Ground-state conditions on ⟨Z⟩ for the spin-1/2 XY model in a field on the pendant-spin PtS net, J = (1, 1, 1), h = 1.2

Spins 1/2 with Pauli matrices X, Y, Z sit on the infinite PtS net with one extra site hanging from every site. Its 3D cell has eight sites (A1, A2, B1, B2, C1, C2, D1, D2), and B1(0,1,0) is B1 shifted by (0,1,0) cells. Each cell's twelve bonds form three symmetry classes:
class 1, J₁ = 1: A1–B1, A1–B1(0,1,0), A1–B2, A1–B2(0,1,0), A2–B1, A2–B1(1,0,0), A2–B2(0,0,−1), A2–B2(1,0,−1) (making a connected net)
class 2, J₂ = 1: A1–C2, A2–C1 (to the pendant sites, making dimers)
class 3, J₃ = 1: B1–D1, B2–D2 (to the pendant sites, making dimers)
H = Σ J (XᵢXⱼ + YᵢYⱼ) − h Σ Zᵢ counts each bond once, with h = 1.2. Bound m(C), the mean of ⟨Z⟩ over the C sites, from both sides, for every periodic state that has the least energy per site, e.

Bounds and ranges are rounded outwards (lower ends down, upper ends up), and a tiny safety margin can shift even round values. Widths and percentages come from the printed numbers.

Let t₁, t₂, t₃ be the means of ⟨XX + YY⟩ over each class and m(A), m(B), m(C), m(D) those of ⟨Z⟩ over each letter's sites. Then e = t₁ + 0.25 t₂ + 0.25 t₃ − 0.3 m(A) − 0.3 m(B) − 0.3 m(C) − 0.3 m(D). Averaged over spin rotations about z, a bond has ⟨XX⟩ = ⟨YY⟩ = t/2. A ground state is stationary, ⟨[H, O]⟩ = 0 for any local O. It is also stable, ⟨P†[H, P]⟩ ≥ 0, as no local operator P can lower its energy (Bratteli–Kishimoto–Robinson). Both conditions are linear in the state, so they survive averaging over symmetries.

Call C1 site 0 and its neighbour A2 site 1. Then
  [H, X₀]/2i = −1.2 Y₀ − Z₀Y₁
  [H, Y₀]/2i = 1.2 X₀ + Z₀X₁
For P = aX₀ + ibY₀, stability reads a²(1.2 m(C) − 0.5 t₂) + 2ab(−1.2) + b²(1.2 m(C) − 0.5 t₂) ≥ 0 for all real a and b. In particular a = ±b gives 2.4 m(C) − t₂ − 2.4 ≥ 0 and 2.4 m(C) − t₂ + 2.4 ≥ 0.
Stationarity of Y₀X₁, with equivalent strings merged and B1 as site 2, is
  m(C) − m(A) − 4⟨Y₀Z₁Y₂⟩ = 0.

Any state bounds e from above. These repeat a unit along the given cell vectors, perhaps with commuting or disjoint gates on top, so that interval arithmetic can evaluate them on the infinite lattice.
optimized unit | repeated by | e ≤
eight unentangled spins | (1,0,0) (0,1,0) (0,0,1) | −1.8585
eight spins with 12 commuting gates exp(−iθSᶻSᶻ), one a bond, in local axes | (1,0,0) (0,1,0) (0,0,1) | −1.9487
one 16-site cluster | (1,1,0) (1,0,−1) (1,−1,0) | −1.9312
one 16-site cluster joined by two 4-site gates | (1,1,0) (1,−1,0) (0,0,1) | −1.9583

The matrix ⟨P†Q⟩ over any list of operators is positive semidefinite in every state. A ground state averaged over symmetries keeps its energy, so entries can be equated under translations and 16 point operations, and many vanish or coincide by spin symmetries and time reversal. Optimizing over the remaining entries, or moments, is a semidefinite program, whose dual certificate is verified in interval arithmetic. Lists are centred on A1, B1, C1 and D1, with 1 included, and reach is the sum of an operator's sites' distances from the centre, in bonds. This positivity uses X, Y, Z to reach 2 (60+60+18+18); H's own bond strings to reach 3 (42+42+10+10); other Pauli strings on bonds to reach 1 (35+35+7+7); products of spins two steps apart to reach 2 (216+216+36+36). Stability uses X, Y, Z to reach 1 (18+18+6+6); bond strings to reach 1 (45+45+9+9). The equations come from those short products O of two listed operators whose commutator needs no new moment. Each row minimizes and maximizes m(C), and also e where no trial energy is assumed.
row | constraints | moments | equations | m(C) | width, of the possible 2 | e | seconds for m(C)
1 | positivity, and e at most the unentangled state's | 1307 | 0 | −0.067 to 1.000 | 53% | ≥ −2.0169 | 6
2 | positivity, and e at most the best trial state's | 1307 | 0 | 0.323 to 0.986 | 33% | ≥ −2.0169 | 6
3 | positivity and stationarity, with no trial state | 1307 | 23 | −1.000 to 1.000 | 100% | −2.0152 to 2.0152 | 5
4 | row 3, and stability for P on one site | 1307 | 23 | 0.224 to 1.000 | 39% | −2.0152 to −1.1999 | 7
5 | row 3, and stability for sums of one-site operators | 1307 | 23 | 0.240 to 0.985 | 37% | −2.0152 to −1.1999 | 8
6 | row 5, with bond strings in those sums | 1307 | 23 | 0.302 to 0.964 | 33% | −2.0152 to −1.2072 | 7
7 | row 6 without stationarity | 1307 | 0 | 0.281 to 0.978 | 35% | −2.0160 to −1.2051 | 7
8 | row 6, and e at most the best trial state's | 1307 | 23 | 0.599 to 0.913 | 16% | ≥ −2.0152 | 8
9 | row 8 with longer lists | 3411 | 167 | 0.649 to 0.878 | 11% | ≥ −2.0054 | 83

Row 9 takes other Pauli strings on bonds to reach 3 (147+147+35+35); three-spin products to reach 2 (270+270+0+0) for positivity and X, Y, Z to reach 2 (60+60+18+18) for stability. The trial energy alone (row 2) leaves a window of 0.663, stability and stationarity alone (row 6) leave 0.662, and together (row 8) they leave 0.314. With no wavefunction at all, the conditions prove e ≤ −1.2072, which is weaker than even the unentangled state.

The rows' certificates aren't printed. Row 9 gives the best lower bound on e, and a trial state the best upper one. So −2.0054 ≤ e ≤ −1.9583, which is 0.0998 to 0.1469 below the unentangled state's −1.8585. Diagonalizing 16 sites with periods (1,1,0) (1,−1,0) (0,0,1) gives an uncertified −2.0222, which the lower bound rules out for the infinite lattice.
The result is 0.649 ≤ m(C) ≤ 0.878, from row 9. The unentangled state has 0.779, and the best trial state has 0.763. Row 8 also bounds other symmetry-averaged means:
mean | proved range
t₁ | −1.075 to −0.970
t₂ | −1.088 to −0.456
t₃ | −1.088 to −0.456
XX on A1–D1 (2 steps apart) | 0.193 to 0.385
XX on A1–A1(0,1,0) (2 steps apart) | 0.275 to 0.574
XX on A1–B1(1,0,0) (3 steps apart) | −0.607 to −0.078

At other fields, row 6 needs no trial state to give:
h | m(C) | e | width of e's range, relative to its lower end
0.45 | −0.321 to 0.878 | −1.7413 to −1.0098 | 42%
0.7 | −0.146 to 0.940 | −1.8108 to −1.0165 | 44%
0.95 | 0.048 to 0.957 | −1.9038 to −1.0574 | 44%
1.45 | 0.470 to 0.969 | −2.1413 to −1.4499 | 32%
1.7 | 0.639 to 0.976 | −2.2798 to −1.6999 | 25%
2.2 | 0.838 to 0.999 | −2.5887 to −2.1999 | 15%